Stability against breakup of charges (+6, −1, −2, −3) of masses (3, 2, 1.5, 1) in a plane

Four point charges move in a continuous plane, with H = Σ pᵢ²/2mᵢ + Σᵢ<ⱼ qᵢqⱼ/rᵢⱼ and ħ = 1. Particles 1 to 4 have charges +6, −1, −2, −3 and masses 3, 2, 1.5, 1. E is the bottom of the spectrum, at zero total momentum. Labels such as 12 name groups of particles. Is there a bound state, and by how much?

All bounds are rounded outwards (lower ones down, upper ones up). Percentages come from the printed numbers and, except the first trial function's, are rounded down.

By the HVZ theorem the continuum starts at the lowest breakup into two fragments. A trial energy proves binding only against lower bounds on those. A fragment with no attraction counts as 0, and a pair with attraction −g/r and ν = 1/mᵢ + 1/mⱼ has −2g²/ν. Triples are bounded below by a verified local energy (Barta) or by their pairs. Upper bounds come from Gaussians or from their own breakups. Rounded outwards:
12: g = 6, ν = 5/6, energy −86.4
13: g = 12, ν = 1, energy −288
14: g = 18, ν = 4/3, energy −486
123: [−339.78, −338.89], at least 17% below its pair 13
124: [−518.40, −517.06], at least 6.3% below its pair 14
134: [−617.17, −615.25], at least 26% below its pair 14

The breakups are:
fragments | their charges | energy
134 + 2 | +1, −1 | [−617.17, −615.25]
124 + 3 | +2, −2 | [−518.40, −517.06]
14 + 23 | +3, −3 | −486
123 + 4 | +3, −3 | [−339.78, −338.89]
13 + 24 | +4, −4 | −288
12 + 34 | +5, −5 | −86.4
234 + 1 | −6, +6 | 0
The lowest is 134 + 2. If the lowest breakup has oppositely charged fragments, their 1/r tail binds them. Here every breakup is of that type. So the system is bound whatever a trial function gives.

A first trial function is exp(−Σ aᵢⱼrᵢⱼ²), with a₁₂ = 2.8, a₁₃ = 120, a₁₄ = 250 and the rest zero. Its kinetic energy is Σaν ≈ (2.8 × 5/6 + 120 × 1 + 250 × 4/3) ≈ 456. Each ⟨1/r⟩ is √(2π/Ω), where Ω is the pair's resistance in a network of conductances aᵢⱼ: Ω₁₂ = 0.3571, Ω₁₃ = 0.008333, Ω₁₄ = 0.004000, Ω₂₃ = 0.3655, Ω₂₄ = 0.3611, Ω₃₄ = 0.01233. The potential energy is −6 × 4.195 − 12 × 27.46 − 18 × 39.63 + 2 × 4.146 + 3 × 4.171 + 6 × 22.57 ≈ −912. The total, about −456, is 26% short of −617.17.

Sums of such Gaussians, with every aᵢⱼ locally optimized as a random search adds terms, under a growing cap on their widths, give in ball arithmetic the upper bounds U. Margins are relative, and rounded down.
Gaussians | U | margin below −617.17 | below −615.25 (no proof) | seconds
1 | −457 | −26.0% | −25.8% | 0.02
3 | −576 | −6.68% | −6.38% | 0.06
8 | −610 | −1.17% | −0.854% | 0.2
20 | −619.31 | 0.346% | 0.659% | 0.7
60 | −622.02 | 0.785% | 1.10% | 1.9
200 | −622.35 | 0.839% | 1.15% | 8.5

U first passes −617.17 with 20 Gaussians. The system is bound, by at least 5.18. A separate splitting of H into triples gives E ≥ −630.4, so the binding energy is at most 15.2.

In the last trial state (⟨1/r⟩ is rounded so as to raise the energy, and ⟨r⟩ is uncertified):
pairs | qᵢqⱼ | ⟨1/r⟩ | ⟨r⟩ | ⟨r⟩ of the pair alone
12 | −6 | 12.845 | 0.182 | 0.0694
13 | −12 | 38.841 | 0.0550 | 0.0417
14 | −18 | 49.827 | 0.0414 | 0.0370
23 | +2 | 10.156 | 0.191 | –
24 | +3 | 10.707 | 0.188 | –
34 | +6 | 23.823 | 0.0709 | –